Lowest level of a polyomino of 17 squares with free and attractive walls

· A B · C ·
· D E F G H
· · I J · ·
K L M N · ·
· O · P Q ·

In the union of these 17 unit squares, a particle has the energy ∫|∇ψ|² + ∮αψ², so that ∂ψ/∂n + αψ = 0 on the boundary. Here α = −1 along the bottom of D and the top of Q; and α = 0 (free, or Neumann) on every other wall. Bound the lowest eigenvalue λ, in the continuum. Also bound s = ∫ψ² over the walls with α = −1, for the normalized ground state.

Bounds are rounded outwards (lower ones down, upper ones up). Gaps and the bounds on s come from the printed numbers.

A constant ψ gives λ ≤ (−1×2)/17 = −2/17. Along a straight run of squares, the energy per unit probability is at least the lowest level of an interval with the same length and end coefficients.

direction | runs | length | α at the ends | level ≥
along x | AB, IJ, PQ | 2 | 0, 0 | 0
along x | C, O | 1 | 0, 0 | 0
along x | DEFGH | 5 | 0, 0 | 0
along x | KLMN | 4 | 0, 0 | 0
along y | AD | 2 | −1, 0 | −1.067
along y | BEIM, FJNP | 4 | 0, 0 | 0
along y | CG, LO | 2 | 0, 0 | 0
along y | H, K | 1 | 0, 0 | 0
along y | Q | 1 | −1, 0 | −1.440

No square's two runs are cheaper than Q's, so slicing gives λ ≥ −1.44.

From above, try a piecewise bilinear ψ with these corner values:

 ·  1  1  1  1  1  ·
 ·  2  2  1  1  1  1
 ·  4  3  2  1  1  1
 1  1  2  3  3  ·  ·
 1  1  2  4 10 20  ·
 ·  1  1  7  9 10  ·

Summed over A to Q, ∫|∇ψ|² = (6 + 4 + 0 + 16 + 12 + 4 + 0 + 0 + 4 + 16 + 0 + 6 + 16 + 186 + 4 + 118 + 444)/6 = 418/3 and ∫ψ² = (84 + 58 + 36 + 280 + 150 + 58 + 36 + 36 + 226 + 190 + 36 + 84 + 280 + 984 + 58 + 2080 + 5604)/36 = 2570/9. The integral of ψ² is 737/3 where α = −1. So λ ≤ −957/2570 ≤ −0.3723.

Hersch's method gives each shared edge its own number p, and adds p∫ψ² over that edge to the energy on one side and −p∫ψ² on the other, which changes nothing in total. Each square then separates into intervals with these Robin coefficients at their ends (α at walls), and λ is at least the lowest square's level. The table gives each interval's two coefficients and its ground state, with rounded constants and coordinates measured within the square, and adds up the exact levels, each rounded down.

square | x ends: ground state | y ends: ground state | level ≥
A | (0, 0.1): cos(0.311x) | (−0.6, 0): cosh(0.861(1−y)) | 0.096 − 0.742 = −0.646
B | (−0.1, 0): cosh(0.322(1−x)) | (−0.5, 0): cosh(0.772(1−y)) | −0.104 − 0.596 = −0.700
C | (0, 0): 1 | (−0.5, 0): cosh(0.772(1−y)) | −0.596
D | (0, 0.6): cos(0.705x) | (−1, 0.6): cosh(1.07(1−y) + 0.64) | 0.497 − 1.142 = −0.645
E | (−0.6, 0.1): cosh(0.816(1−x) + 0.12) | (−0.3, 0.5): sin(0.216(1−y) + 0.41) | −0.667 + 0.046 = −0.621
F | (−0.1, 0.9): cos(0.746x + 0.13) | (−0.9, 0): cosh(1.12(1−y)) | 0.555 − 1.247 = −0.692
G | (−0.9, 0.5): cosh(0.986(1−x) + 0.56) | (0, 0.5): cos(0.653y) | −0.972 + 0.426 = −0.546
H | (−0.5, 0): cosh(0.772(1−x)) | (0, 0): 1 | −0.596
I | (0, −0.2): cosh(0.463x) | (−0.5, 0.3): cosh(0.612(1−y) + 0.54) | −0.215 − 0.375 = −0.590
J | (0.2, 0): cos(0.433(1−x)) | (−0.9, 0.9): exp(−0.9y) | 0.187 − 0.810 = −0.623
K | (0, −0.5): cosh(0.772x) | (0, 0): 1 | −0.596
L | (0.5, −0.9): cosh(0.986x + 0.56) | (0.5, 0): cos(0.653(1−y)) | −0.972 + 0.426 = −0.546
M | (0.9, −1): cosh(1.02x + 1.4) | (0, 0.5): cos(0.653y) | −1.033 + 0.426 = −0.607
N | (1, 0): cos(0.860(1−x)) | (−1.1, 0.9): cosh(1.13(1−y) + 1.1) | 0.740 − 1.269 = −0.529
O | (0, 0): 1 | (0, −0.5): cosh(0.772y) | −0.596
P | (0, −1): cosh(1.20x) | (0, 1.1): cos(0.890y) | −1.440 + 0.792 = −0.648
Q | (1, 0): cos(0.860(1−x)) | (0, −1): cosh(1.20y) | 0.740 − 1.440 = −0.700

Hence λ ≥ −0.700, set by B and Q. Subdividing tightens this. Each row below uses the optimal p on its grid for the lower bound, and Rayleigh–Ritz with piecewise biquadratic functions for the upper one. Graded parts grow as 1:3:5:… from both ends.

parts per side | numbers p | functions | lower | upper | gap/(−upper) | time
1 | 19 | 99 | −0.680 | −0.563 | 21% | 7 ms
2 equal | 106 | 333 | −0.633 | −0.580 | 9.1% | 20 ms
4 graded | 484 | 1209 | −0.604 | −0.588 | 2.7% | 40 ms
8 graded | 2056 | 4593 | −0.5940 | −0.5901 | 0.66% | 0.2 s
16 graded | 8464 | 17889 | −0.59138 | −0.59038 | 0.17% | 1.3 s

If α = −1 is changed to β, the old ground state shows that the new level is at most −0.59038 + (β + 1)s.

β | lower | upper | hence
−1.5 | −1.4889 | −1.4857 | s ≤ 1.80
−1.1 | −0.7360 | −0.7339 | s ≤ 1.46
−0.9 | −0.4647 | −0.4631 | s ≥ 1.25
−0.5 | −0.12590 | −0.12555 | s ≥ 0.928

The best biquadratic trial state has s = 1.35, with 99.3% along the top of Q and 0.7% along the bottom of D.